Entropy of a four-state model with exclusions up to second neighbours on the square lattice

Each site of the infinite square lattice is in one of the states a, b, c, d. Nearest neighbours may not form the pairs bd, cd or dd, and diagonal neighbours may not form the pairs ad, bb, bc or cd, in either order. All allowed configurations have weight 1. Bound κ = lim Z^(1/N), where Z sums these weights on a rectangle of N sites with free boundaries. The entropy per site is ln κ.

Bounds are rounded outwards (lower ones down, upper ones up). Gaps and percentages come from the printed numbers.

Let λₙ and μₙ be the growth factors of Z per row on an open strip and on a cylinder, with rows of n sites. Building Z column by column instead uses a matrix S that is symmetric, because the weights are mirror symmetric. Rayleigh's principle for S, with half of a strip as trial vector, gives κ^(n−m) ≥ λₙ/λₘ for odd m < n, and tr Sⁿ gives κⁿ ≤ μₙ for even n (Calkin–Wilf).

Each growth factor is the top eigenvalue of a transfer matrix T. Rows equivalent under spatial symmetry form one class, as do those joined by a slash, which continue alike. Entry (i, j) sums the weights of all rows of class j that can follow one of class i. Rows that are forbidden, or that nothing can follow, are left out.

Strip of 1, on a, b/c, d: T = [1 2 1; 1 2 0; 1 0 0] has the characteristic factor x³ − 3x² − x + 2, so λ₁ ≈ 3.1149.
Strip of 2, on aa, ab, ac, ad, bb, bc, cc: T = [1 2 2 0 1 2 1; 1 1 1 1 0 0 0; 1 1 2 0 0 1 1; 0 1 0 1 0 0 0; 1 0 0 0 0 0 0; 1 0 1 0 0 0 0; 1 0 2 0 0 0 1] maps (25, 12, 20, 3, 5, 9, 16) to (128, 60, 102, 15, 25, 45, 81), so 60/12 ≤ λ₂ ≤ 128/25. Numerically, λ₂ ≈ 5.0790. Closing it changes nothing, so μ₂ = λ₂.
Strip of 3, on aaa, aab/bac, aac/cac, aad, aba, abb, abc, aca, acb/bcb/bcc, acc/ccc, ada, bab, bad, bbb/bbc, cbc, dad: T = [1 4 3 0 1 2 2 1 5 3 0 1 0 3 1 0; 1 4 3 0 0 0 0 0 0 0 0 1 0 0 0 0; 1 4 3 0 0 0 0 1 5 3 0 1 0 0 0 0; 0 0 0 0 1 1 1 0 0 0 0 0 0 0 0 0; 1 0 0 2 1 0 0 1 0 0 0 0 0 0 0 1; 1 0 0 1 0 0 0 0 0 0 0 0 0 0 0 0; 1 0 0 1 0 0 0 1 0 0 0 0 0 0 0 0; 1 0 3 0 1 0 2 1 0 3 0 0 0 0 1 0; 1 0 3 0 0 0 0 0 0 0 0 0 0 0 0 0; 1 0 3 0 0 0 0 1 0 3 0 0 0 0 0 0; 0 0 0 0 0 0 0 0 0 0 0 1 2 0 0 1; 1 4 3 0 0 0 0 0 0 0 1 1 0 0 0 0; 0 0 0 0 0 0 0 0 0 0 1 0 0 0 0 0; 1 0 0 0 0 0 0 0 0 0 0 0 0 0 0 0; 1 0 0 0 0 0 0 1 0 0 0 0 0 0 0 0; 0 0 0 0 1 0 0 0 0 0 1 0 0 0 0 0], so λ₃ ≈ 11.404.
Cylinder of 3, on aaa, aab, aac, aad, abb, abc/bcc, acc/ccc, bbb/bbc: T = [1 3 3 0 3 9 4 4; 1 1 1 0 0 0 0 0; 1 1 3 0 0 3 4 0; 0 0 0 0 1 0 0 0; 1 0 0 1 0 0 0 0; 1 0 1 0 0 0 0 0; 1 0 3 0 0 0 4 0; 1 0 0 0 0 0 0 0] maps (160, 35, 117, 2, 18, 31, 103, 18) to (1433, 312, 1051, 18, 162, 277, 923, 160), so 160/18 ≤ μ₃ ≤ 162/18. Numerically, μ₃ ≈ 8.9638.
Cylinder of 4, on aaaa, aaab/abac, aaac/acac, aaad, aabb/abbc/bbbb/bbbc/bbcc, aabc/abcc/acbc/bcbc/bccc, aacc/accc/cccc, abab, abad, abbb, abcb, adad: T = [1 8 6 0 21 26 9 2 0 4 4 0; 1 4 3 0 0 0 0 1 0 0 0 0; 1 4 6 0 0 13 9 1 0 0 2 0; 0 0 0 0 0 0 0 1 0 1 1 0; 1 0 0 0 0 0 0 0 0 0 0 0; 1 0 3 0 0 0 0 0 0 0 0 0; 1 0 6 0 0 0 9 0 0 0 0 0; 1 4 3 2 0 0 0 1 0 0 0 1; 0 0 0 0 0 0 0 0 0 0 0 1; 1 0 0 1 0 0 0 0 0 0 0 0; 1 0 3 1 0 0 0 0 0 0 0 0; 0 0 0 0 0 0 0 1 2 0 0 1], so μ₄ ≈ 18.993.

Each eigenvalue lies between a Rayleigh quotient and the largest ratio (Tv)ᵢ/vᵢ of a positive vector (Collatz–Wielandt), and what follows uses those enclosures unrounded, or the exact values. The table takes the best m, and gives the least gap so far in ln κ over the entropy, Δ ≈ 0.730 per site.
n | m | κ ≥ | κ ≤ | gap/Δ | time
2 | 1 | 1.6305 | 2.2537 | 44% | <0.01 s
3 | 1 | 1.9133 | – | 22% | <0.01 s
4 | 3 | 1.9797 | 2.0877 | 7.3% | <0.01 s
5 | 3 | 2.0452 | – | 2.8% | <0.01 s
6 | 5 | 2.0560 | 2.0773 | 1.4% | 0.03 s
7 | 5 | 2.0699 | – | 0.49% | 0.04 s
8 | 7 | 2.07211 | 2.07628 | 0.28% | 1 s
9 | 7 | 2.0749 | – | 0.091% | 1 s

Parity matters here: λ₃/λ₂ = 2.245 exceeds κ. The trial vector may also weight the states a, b, c, d along each side of the strip: (3, 1, 3, 0) lifts √(λ₃/λ₁) from 1.9133 to 2.0686, and (4, 1, 3, 0) lifts √(λ₅/λ₃) from 2.04525 to 2.07577.

Altogether 2.07577 ≤ κ ≤ 2.07628, so 0.73033 ≤ ln κ ≤ 0.73058. Averaging each interaction independently, like Pauling, gives κ ≈ 4 × (11/16)² × 81/256 = 0.59821, whose logarithm lies 170% of Δ below the lower bound.